The first gap of a non-separable two-dimensional optical lattice, without searching the zone

An atom in the infinite continuum has H = −(∂x² + ∂y²) + V, of period 2π in each coordinate, with

V = −0.8 C₁ − 0.8 C₂ − 0.6 C₃ + 0.2 C₄
C₁ = cos x
C₂ = cos y
C₃ = cos x cos y
C₄ = cos 2y

All quantities are dimensionless, and Eₙ(k) is the nth Bloch level. Bound Δ = min E₂(k) − max E₁(k).

Bounds are rounded outwards (lower ones down, upper ones up). Percentages and bounds on Δ come from the printed numbers.

First compare with separable potentials. For factors in [−1, 1], a product falls short of 1 by at most the sum of their shortfalls, and is at most the mean of their squares. Both bounds are exact at the origin:

−1 + cos x + cos y ≤ C₃ ≤ 1/2 + (1/4) cos 2x + (1/4) cos 2y
V ≥ V₋ = −0.3 − 0.8 cos x − 0.15 cos 2x − 0.8 cos y + 0.05 cos 2y
V ≤ V₊ = 0.6 − 1.4 cos x − 1.4 cos y + 0.2 cos 2y

Their bands are sums of one-dimensional bands, whose edges are periodic or antiperiodic levels. Leaving out the constants:

axis | V₋: band 1 starts above | V₋: band 2 starts above | V₊: band 1 ends below
x | −0.286 | 0.582 | −0.624
y | −0.255 | 0.543 | −0.577

So E₁ ≤ 0.6 − 0.624 − 0.577 = −0.601 and, exciting along y, E₂ ≥ −0.3 − 0.286 + 0.543 = −0.043. That proves Δ ≥ 0.558.

Next put walls at x, y = ±π. Every Bloch state is allowed by free (Neumann) walls, and every state within hard (Dirichlet) walls obeys any Bloch condition. So at all k, E₂ is at least the second free level N₂, and E₁ at most the first hard level D₁. The box's states separate by parity. Term by term V ≥ −(0.8×1 + 0.8×1 + 0.6×1 + 0.2×1) = −2.4, and subdividing the cell proves V ≥ v = −2.01.

The factor cosⁿ(x/2) vanishes on the walls, and has ⟨−∂x²⟩ = n²/(8n − 4) and ⟨cos hx⟩ = n!²/[(n − h)!(n + h)!]. The product with n = 2 and 2 has kinetic energy 1/3 + 1/3, and ⟨C₁⟩ = 2/3, ⟨C₂⟩ = 2/3, ⟨C₃⟩ = 4/9 and ⟨C₄⟩ = 1/6. So D₁ ≤ −0.633, which with the bound from V₋ gives Δ ≥ 0.59.

N₂ is the least of the second all-even free level and the other parities' lowest ones. To see how one is bounded, take the lowest that is odd only in y.

function | kinetic energy t | mean square
f₁ = sin(y/2) | 0.25 | 1/2
f₂ = cos x sin(y/2) | 1.25 | 1/4
f₃ = sin(3y/2) | 2.25 | 1/2
f₄ = cos x sin(3y/2) | 3.25 | 1/4
f₅ = cos 2x sin(y/2) | 4.25 | 1/4
f₆ = cos 2x sin(3y/2) | 6.25 | 1/4
f₇ = sin(5y/2) | 6.25 | 1/2
f₈ = cos x sin(5y/2) | 7.25 | 1/4

C₁f₁ = f₂
C₂f₁ = −(1/2) f₁ + (1/2) f₃
C₃f₁ = −(1/2) f₂ + (1/2) f₄
C₄f₁ = −(1/2) f₃ + (1/2) f₇
Vf₁ = 0.4 f₁ − 0.5 f₂ − 0.5 f₃ − 0.3 f₄ + 0.1 f₇
C₁f₂ = (1/2) f₁ + (1/2) f₅
C₂f₂ = −(1/2) f₂ + (1/2) f₄
C₃f₂ = −(1/4) f₁ + (1/4) f₃ − (1/4) f₅ + (1/4) f₆
C₄f₂ = −(1/2) f₄ + (1/2) f₈
Vf₂ = −0.25 f₁ + 0.4 f₂ − 0.15 f₃ − 0.5 f₄ − 0.25 f₅ − 0.15 f₆ + 0.1 f₈

Orthogonal to f₁ and f₂, H ≥ t + v ≥ 2.25 − 2.01 = 0.24. So E = −0.22 is a lower bound if the Schur complement of H − E on f₁ and f₂ is nonnegative. Each other function lowers that by at most the product of its couplings over t + v − E, which leaves 1/2 × [[a, b], [b, c]], with
a = 0.87 − 0.25/0.46 − 0.045/1.46 − 0.01/4.46 ≥ 0.293
c = 0.935 − 0.0225/0.46 − 0.125/1.46 − 0.03125/2.46 − 0.01125/4.46 − 0.005/5.46 ≥ 0.784
|b| = |−0.25 − 0.075/0.46 − 0.075/1.46| ≤ 0.465
As a > 0 and ac ≥ b², this level is at least −0.22. That is no better than the −0.043 from V₋.

In large bases of sines and cosines, Ritz's method and a Schur complement, with V ≥ −2.01 on the omitted functions, give:

walls | first function | its energy | lowest level | second level
free | 1 | 0 | [−0.711, −0.710] | [0.951, 0.952]
free | sin(y/2) | 0.65 | [0.28022, 0.28023] | –
free | sin(x/2) | 0.65 | [0.358, 0.359] | –
free | sin(x/2) sin(y/2) | 1.15 | [1.013, 1.014] | –
hard | cos(x/2) cos(y/2) | −0.45 | [−0.66187, −0.66186] | –

So N₂ ≥ 0.28022, from the sin(y/2) level, D₁ ≤ −0.66186, and Δ ≥ 0.94208. Conversely, E₂ ≤ 0.28023 at k = (0, 1/2) and E₁ ≥ −0.66187 at (1/2, 1/2), so Δ ≤ 0.94210. Reflected in the walls, a box's states are Bloch states, and here the walls lose nothing within the precision. Smaller bases, with at least one function for each level, fall short of that upper bound on Δ as follows.

kinetic energy up to | free functions | N₂ ≥ | D₁ ≤ | Δ ≥ | relative shortfall | time
1 | 6 | −0.86 | −0.44 | −0.42 | 145% | 8 ms
2.5 | 13 | 0.10 | −0.64 | 0.74 | 21% | 22 ms
5 | 22 | 0.2776 | −0.6591 | 0.9367 | 0.57% | 9 ms
10 | 39 | 0.28016 | −0.66182 | 0.94198 | 0.013% | 9 ms
20 | 71 | 0.28022 | −0.66186 | 0.94208 | 0.0021% | 11 ms

Moving one pair of walls to 0 and 2π gives N₂ ≥ −0.687 and D₁ ≤ 0.424 for x; N₂ ≥ −0.684 and D₁ ≤ 0.336 for y. Each of these fails to separate the bands.